Exactly solvable pieces for the spin-5/2 Heisenberg model on the stacked honeycomb lattice, J = (1, 1)

Spins 5/2 sit on the infinite stacked honeycomb lattice (identical layers directly above each other). Its 3D cell has two sites (A1, A2), and A2(−1,0,0) is A2 shifted by (−1,0,0) cells. Each cell's five bonds form two symmetry classes:
class 1, J₁ = 1: A1–A2, A1–A2(−1,0,0), A1–A2(0,−1,0) (in a layer, making sheets)
class 2, J₂ = 1: A1–A1(0,0,1), A2–A2(0,0,1) (between layers, making chains)
H = Σ J Sᵢ·Sⱼ counts each bond once, with ħ = 1. Bound the ground-state energy per site, e.

Decimal bounds are rounded outwards (lower ones down, upper ones up). Gaps and percentages come from the printed numbers.

Let cₖ be the mean of ⟨S·S⟩ over class k. The classes have 3/2 and 1 bonds per site, so e = (3/2)c₁ + c₂. An operator inequality on a small piece, averaged over its symmetry copies, constrains c₁ and c₂ in any state. Minimizing e under such constraints gives a lower bound. A piece's sites are numbered as listed, and a sum of spins shares its letter with its quantum number.

Single bonds allow −35/4 ≤ c₁, c₂ ≤ 25/4, so e ≥ −175/8, with the optimum c = (−35/4, −35/4).

Stars.
(a) On the five-arm star {A1, A2, A1(0,0,1), A1(0,0,−1), A2(−1,0,0), A2(0,−1,0)}, K = S₂+…+S₆ and T = S₁+K give S₁·K = (1/2)T(T+1) − (1/2)K(K+1) − 35/8, with minimum −135/4 at (K, T) = (25/2, 10) (next −125/4 at (23/2, 9), then −115/4 at (21/2, 8)). Its bonds 1–2, 1–5, 1–6 (class 1) and 1–3, 1–4 (class 2) give 3c₁ + 2c₂ ≥ −135/4, which the last optimum's −175/4 violates.
By (a), e = (1/2)(3c₁ + 2c₂) ≥ −135/8, now at c = (−85/12, −25/4).

Complete multipartite pieces.
(b) On the square {A1, A2(0,0,1), A2, A1(0,0,1)} (opposite corners first), K = S₁+S₂, L = S₃+S₄ and T = K+L give K·L = (1/2)T(T+1) − (1/2)L(L+1) − (1/2)K(K+1), with minimum −30 at (K, L, T) = (5, 5, 0) (next −29 at (5, 5, 1)). Its bonds 1–3, 2–4 (class 1) and 1–4, 2–3 (class 2) give 2c₁ + 2c₂ ≥ −30, which the last optimum's −80/3 satisfies.
They gain nothing, as c = (−85/12, −25/4) still satisfies the one inequality kept for these pieces.

Trial states give upper bounds.
Put A2 down and A1 up, reversing with each step along the third axis. Then 3 of 3 and 2 of 2 bonds are antiparallel, so c = (−25/4, −25/4) and e ≤ −125/8 = −15.625.
On each antiparallel bond, with i up and j down, now apply exp(−2iθ SˣᵢSʸⱼ), and write s = sin θ, u = cos θ. These gates commute, and a partner of spin S shortens a site's mean spin by u^(2S). Summing 2S over a site's partners gives m = 25. With g = uᵐ⁻¹, a gated bond's ⟨S·S⟩ is multiplied by gᵢgⱼ + s(gᵢ + gⱼ):
  c₁ = −(25/4)u⁴⁸ − (25/2)su²⁴
  c₂ = −(25/4)u⁴⁸ − (25/2)su²⁴
At s = 0.04, c ≈ (−6.50485, −6.50485) and e ≤ −16.2621.

Each row keeps the pieces above it, except in the last column. Gaps run from the exact fractions above to the −16.2621 of the gated state, relative to its magnitude.
pieces added | inequalities kept for these pieces (the strongest for each left side) | e ≥ | gap | e ≥ from these and single bonds
single bonds | 4 | −21.8750 | 35% | −21.8750
stars | 7 | −16.8750 | 3.8% | −16.8750
complete multipartite pieces | 1 | −16.8750 | 3.8% | −19.3750
The last column also rests on:
  for complete multipartite pieces, e = (1/2)c₁ + (1/2)(2c₁ + 2c₂) ≥ −35/8 − 15 = −155/8
Of the inequalities kept in all rows together, six aren't printed above, as no bound in the table needs them.

So −16.8750 ≤ e ≤ −16.2621. With e ≤ −16.2621, the inequalities above force c₁ ≤ −5.008; c₂ ≤ −3.137.

Varying J₂ alone also uses:
  3c₁ ≥ −85/4, from equal weights on the three-arm star {A1, A2, A2(−1,0,0), A2(0,−1,0)}
  c₁ + 2c₂ ≥ −85/4, from equal weights on the three-arm star {A1, A2, A1(0,0,1), A1(0,0,−1)}
The bound is then a broken line:
J₂ | optimal c | e ≥
0 to 1 | (−85/12, −25/4) | −85/8 − (25/4)J₂
1 to 2 | (−25/4, −15/2) | −75/8 − (15/2)J₂